A ferromagnet with one antiferromagnetic bond on a graph of eight sites and eleven bonds

For spins ½, Dᵢⱼ = 1/4 − Sᵢ·Sⱼ projects a pair on its singlet. Up to which K is the polarized state, of energy 0, a ground state?
  (a) H = D₁₂ + D₁₃ + D₂₄ + D₂₅ + D₃₅ + D₃₆ + D₃₇ + D₄₇ + D₅₆ + D₇₈ − K·D₅₈
  (b) H = 2D₁₂ + D₁₃ + 3D₂₄ + D₂₅ + 2D₃₆ + D₃₇ + 3D₄₇ + 2D₅₆ + D₅₈ + 2D₇₈ − K·D₃₅
  (c) H = D₁₂ + D₁₃ + 4D₂₄ + 4D₃₅ + D₃₆ + D₃₇ + 4D₄₇ + D₅₆ + D₅₈ + D₇₈ − K·D₂₅
  (d) H = D₁₂ + D₁₃ + D₂₄ + D₂₅ + 2D₃₅ + D₃₆ + D₃₇ + D₄₇ + D₅₈ + D₇₈ − K·D₅₆

Bounds are rounded outwards (lower ones down, upper ones up).

(a) By the octopus inequality of Caputo, Liggett and Richthammer, a star of positive couplings obeys Σᵢ JᵢDₖᵢ ≥ Σ JᵢJⱼDᵢⱼ/ΣJ, summed over the pairs of its ends, just as a star of conductances equals a mesh. Remove sites 1, 4, 6, 2, 3 and 7 in turn:
  D₁₂ + D₁₃ ≥ (1/2)D₂₃
  D₂₄ + D₄₇ ≥ (1/2)D₂₇
  D₃₆ + D₅₆ ≥ (1/2)D₃₅, making (3/2)D₃₅
  (1/2)D₂₃ + D₂₅ + (1/2)D₂₇ ≥ (1/4)D₃₅ + (1/8)D₃₇ + (1/4)D₅₇, making (7/4)D₃₅ and (9/8)D₃₇
  (7/4)D₃₅ + (9/8)D₃₇ ≥ (63/92)D₅₇, making (43/46)D₅₇
  (43/46)D₅₇ + D₇₈ ≥ (43/89)D₅₈
So H ≥ (43/89 − K)D₅₈, whatever the number of flipped spins.

One flipped spin with amplitudes cᵢ has 2⟨ψ|Dᵢⱼ|ψ⟩ = (cᵢ − cⱼ)². Take the network's voltages, in reverse order: c₅ = 89, c₈ = 0,
  c₇ = (46c₈ + 43c₅)/89 = 43
  c₃ = (14c₅ + 9c₇)/23 = 71
  c₂ = (2c₅ + c₃ + c₇)/4 = 73
  c₆ = (c₃ + c₅)/2 = 80
  c₄ = (c₂ + c₇)/2 = 58
  c₁ = (c₂ + c₃)/2 = 72
Then 2⟨ψ|H|ψ⟩ = 1² + 1² + 15² + 16² + 18² + 9² + 28² + 15² + 9² + 43² − 89²K = 3827 − 7921K. The threshold is exactly K = 43/89 ≈ 0.4831.

Subtracting the mean of c leaves this unchanged, and makes the squared norm 35088 − 486²/8 = 11127/2. At K = 1, then, the ground-state energy is at least 43/89 − 1 = −46/89 ≥ −0.5169 and at most (3827 − 7921)/(2·(11127/2)) ≤ −0.3679. Numerically (uncertified) it is −0.397.

(b) Remove sites 1, 4, 6, 8, 2 and 7 in turn:
  2D₁₂ + D₁₃ ≥ (2/3)D₂₃
  3D₂₄ + 3D₄₇ ≥ (3/2)D₂₇
  2D₃₆ + 2D₅₆ ≥ D₃₅
  D₅₈ + 2D₇₈ ≥ (2/3)D₅₇
  (2/3)D₂₃ + D₂₅ + (3/2)D₂₇ ≥ (4/19)D₃₅ + (6/19)D₃₇ + (9/19)D₅₇, making (23/19)D₃₅, (25/19)D₃₇ and (65/57)D₅₇
  (25/19)D₃₇ + (65/57)D₅₇ ≥ (325/532)D₃₅, making (51/28)D₃₅
So H ≥ (51/28 − K)D₃₅.

The voltages are c₃ = 28, c₅ = 0,
  c₇ = (15c₃ + 13c₅)/28 = 15
  c₂ = (6c₅ + 4c₃ + 9c₇)/19 = 13
  c₈ = (c₅ + 2c₇)/3 = 10
  c₆ = (c₃ + c₅)/2 = 14
  c₄ = (c₂ + c₇)/2 = 14
  c₁ = (2c₂ + c₃)/3 = 18
Then 2⟨ψ|H|ψ⟩ = 2·5² + 10² + 3·1² + 13² + 2·14² + 13² + 3·1² + 2·14² + 10² + 2·5² − 28²K = 1428 − 784K. The threshold is exactly K = 51/28 ≈ 1.8214.

The squared norm becomes 1994 − 112²/8 = 426. At K = 2, then, the ground-state energy is at least 51/28 − 2 = −5/28 ≥ −0.1786 and at most (1428 − 1568)/(2·426) = −35/213 ≤ −0.1643. Numerically it is −0.166.

(c) Remove sites 1, 4, 6, 8, 3 and 7 in turn:
  D₁₂ + D₁₃ ≥ (1/2)D₂₃
  4D₂₄ + 4D₄₇ ≥ 2D₂₇
  D₃₆ + D₅₆ ≥ (1/2)D₃₅, making (9/2)D₃₅
  D₅₈ + D₇₈ ≥ (1/2)D₅₇
  (1/2)D₂₃ + (9/2)D₃₅ + D₃₇ ≥ (3/8)D₂₅ + (1/12)D₂₇ + (3/4)D₅₇, making (25/12)D₂₇ and (5/4)D₅₇
  (25/12)D₂₇ + (5/4)D₅₇ ≥ (25/32)D₂₅, making (37/32)D₂₅
So H ≥ (37/32 − K)D₂₅.

The voltages are c₂ = 32, c₅ = 0,
  c₇ = (5c₂ + 3c₅)/8 = 20
  c₃ = (9c₅ + 2c₇ + c₂)/12 = 6
  c₈ = (c₅ + c₇)/2 = 10
  c₆ = (c₃ + c₅)/2 = 3
  c₄ = (c₂ + c₇)/2 = 26
  c₁ = (c₂ + c₃)/2 = 19
Then 2⟨ψ|H|ψ⟩ = 13² + 13² + 4·6² + 4·6² + 3² + 14² + 4·6² + 3² + 10² + 10² − 32²K = 1184 − 1024K. The threshold is exactly K = 37/32 ≈ 1.1563.

The squared norm becomes 2606 − 116²/8 = 924. At K = 2, then, the ground-state energy is at least 37/32 − 2 = −27/32 ≥ −0.8438 and at most (1184 − 2048)/(2·924) = −36/77 ≤ −0.4675. Numerically it is −0.528.

(d) Remove sites 1, 4, 8, 2, 7 and 3 in turn:
  D₁₂ + D₁₃ ≥ (1/2)D₂₃
  D₂₄ + D₄₇ ≥ (1/2)D₂₇
  D₅₈ + D₇₈ ≥ (1/2)D₅₇
  (1/2)D₂₃ + D₂₅ + (1/2)D₂₇ ≥ (1/4)D₃₅ + (1/8)D₃₇ + (1/4)D₅₇, making (9/4)D₃₅, (9/8)D₃₇ and (3/4)D₅₇
  (9/8)D₃₇ + (3/4)D₅₇ ≥ (9/20)D₃₅, making (27/10)D₃₅
  (27/10)D₃₅ + D₃₆ ≥ (27/37)D₅₆
So H ≥ (27/37 − K)D₅₆.

The voltages are c₅ = 37, c₆ = 0,
  c₃ = (27c₅ + 10c₆)/37 = 27
  c₇ = (3c₃ + 2c₅)/5 = 31
  c₂ = (2c₅ + c₃ + c₇)/4 = 33
  c₈ = (c₅ + c₇)/2 = 34
  c₄ = (c₂ + c₇)/2 = 32
  c₁ = (c₂ + c₃)/2 = 30
Then 2⟨ψ|H|ψ⟩ = 3² + 3² + 1² + 4² + 2·10² + 27² + 4² + 1² + 3² + 3² − 37²K = 999 − 1369K. The threshold is exactly K = 27/37 ≈ 0.7297.

The squared norm becomes 7228 − 224²/8 = 956. At K = 1, then, the ground-state energy is at least 27/37 − 1 = −10/37 ≥ −0.2703 and at most (999 − 1369)/(2·956) = −185/956 ≤ −0.1935. Numerically it is −0.203.